Closed-walk bounds for the Γ-matrix Kitaev model on a four-coordinated tetragonal net, K = (1, 3, 3)

Spins 3/2, each with five anticommuting Hermitian matrices Γ that square to 1, sit on an infinite four-coordinated tetragonal net. Its 3D cell has eight sites (A1 to A8), and A7(−1,1,0) is A7 shifted by (−1,1,0) cells. Each cell's 16 bonds form three symmetry classes:
class 1, K₁ = 1: A1–A7(−1,1,0), A2–A5(0,1,0), A3–A4, A6–A8(−1,0,0) (making dimers)
class 2, K₂ = 3: A1–A2, A1–A2(0,0,1), A3–A6, A3–A6(0,0,1), A4–A5, A4–A5(0,0,1), A7–A8, A7–A8(0,0,1) (making chains)
class 3, K₃ = 3: A1–A3, A2–A6, A4–A7, A5–A8 (making dimers)
A site uses a different Γ for each of its bonds in H = Σ K ΓᵢΓⱼ. Bound the ground-state energy per site, e, without assuming a flux sector.

Bounds are rounded outwards (lower ones down, upper ones up), and any percentage after “over” down; a tiny safety margin can shift even round values. Gaps come from the printed bounds.

Kitaev's mapping turns H into free Majorana fermions with conserved bond signs uᵢⱼ = −uⱼᵢ = ±1. For the best signs, e = −⟨|ε|⟩/2, averaged over the eigenvalues ε of Mᵢⱼ = iKuᵢⱼ. Row sums show |ε| ≤ 10. The moments μₙ = ⟨εⁿ⟩ count closed walks, and odd loops cancel against their reverses. Let w₁, w₂, w₃ be the mean product of iu around these loops, from −1 (π flux) to 1:
w₁: A1–A2–A6–A3, four squares a cell
w₂: A1–A2–A6–A3–A6(0,0,1)–A2(0,0,1), four hexagons a cell
w₃: A3–A4–A5(0,0,1)–A4(0,0,1)–A3(0,0,1)–A6(0,0,1), four hexagons a cell
With ΣK² = 28 at A1,
  μ₂ = 28
  μ₄ = 1324 + 324w₁
  μ₆ = 73144 + 36936w₁ + 4374w₂ + 486w₃
  μ₈ = 4395088 + 3295728w₁ + 717336w₂ + 84240w₃ + 88452v
where −1 ≤ v ≤ 1 averages the 34 further loops a cell that 8 steps can trace.

Cauchy–Schwarz gives e ≥ −√μ₂/2 ≥ −2.6458. An even polynomial that touches t = |ε| from above at 4 and 7 uses more:
  116816 + 13605t² − 158t⁴ + t⁶ − 74536t = (t − 4)²(t − 7)²(149 + 22t + t²) ≥ 0.
Averaging gives 74536⟨|ε|⟩ ≤ 361708 − 14256w₁ + 4374w₂ + 486w₃, which is at most 380824, at w₁ = −1, w₂ = 1 and w₃ = 1. So e ≥ −47603/18634 > −2.5547.

For a trial sector, take u = 1 along each bond as listed, but −1 on A4–A5, A4–A5(0,0,1) and A2–A6, repeated in every cell. Then w₁ = −1, w₂ = 1 and w₃ = 1, and this sector has μ₄ = 1000 and μ₆ = 41068. Hölder's inequality gives e ≤ −√(μ₂³/μ₄)/2 ≤ −2.3426, and polynomials under |ε| of degree 8, 12 and 32 give −2.5013, −2.5326 and −2.5433. An uncertified band sum is −2.5434.

Any even polynomial above |ε| on [0, 10] bounds e from below once every loop is given its worst flux. A linear program picks one of each degree, and Sturm's theorem checks it. The last two columns describe the uncertified optimum, and like the gap they use the loop relations.
degree | loop types | e ≥ | with loop relations | relative gap to −2.5433 | touches at t | w₁, w₂, w₃
2 | 0 | −2.6458 | −2.6458 | 4.0% | 5.3 | –
4 | 1 | −2.6001 | −2.6001 | 2.2% | 5.0, 10.0 | −1
6 | 3 | −2.5541 | −2.5541 | 0.42% | 3.9, 6.7 | −1, 1, 1
8 | 8 | −2.5526 | −2.5508 | 0.29% | 3.8, 6.6, 10.0 | −1, 1, 1
10 | 25 | −2.5520 | −2.5453 | 0.079% | 3.2, 5.5, 7.2 | −1, 1, 1
12 | 98 | −2.5520 | −2.5448 | 0.059% | 3.1, 5.3, 7.1, 10.0 | −1, 1, 1
The 2356 loop relations at degree 12 are among the linear inequalities that follow when two loops' signs fix that of a third.

The best lower bound is the table's entry for degree 12 with loop relations, from a separate polynomial that isn't printed. So −2.5448 ≤ e ≤ −2.5433. At degree 12 with the loop relations, w₁ ≥ −0.98 would force e ≥ −2.5421, so over 99% of those squares have π flux; and w₂ ≤ 0.98 would force e ≥ −2.5429, so over 99% of those hexagons have zero flux; and w₃ ≤ −0.17 would force e ≥ −2.5432, so over 41% of those hexagons have zero flux. The 0.0015 between the bounds is too wide for this energy argument to fix the sign of w₃.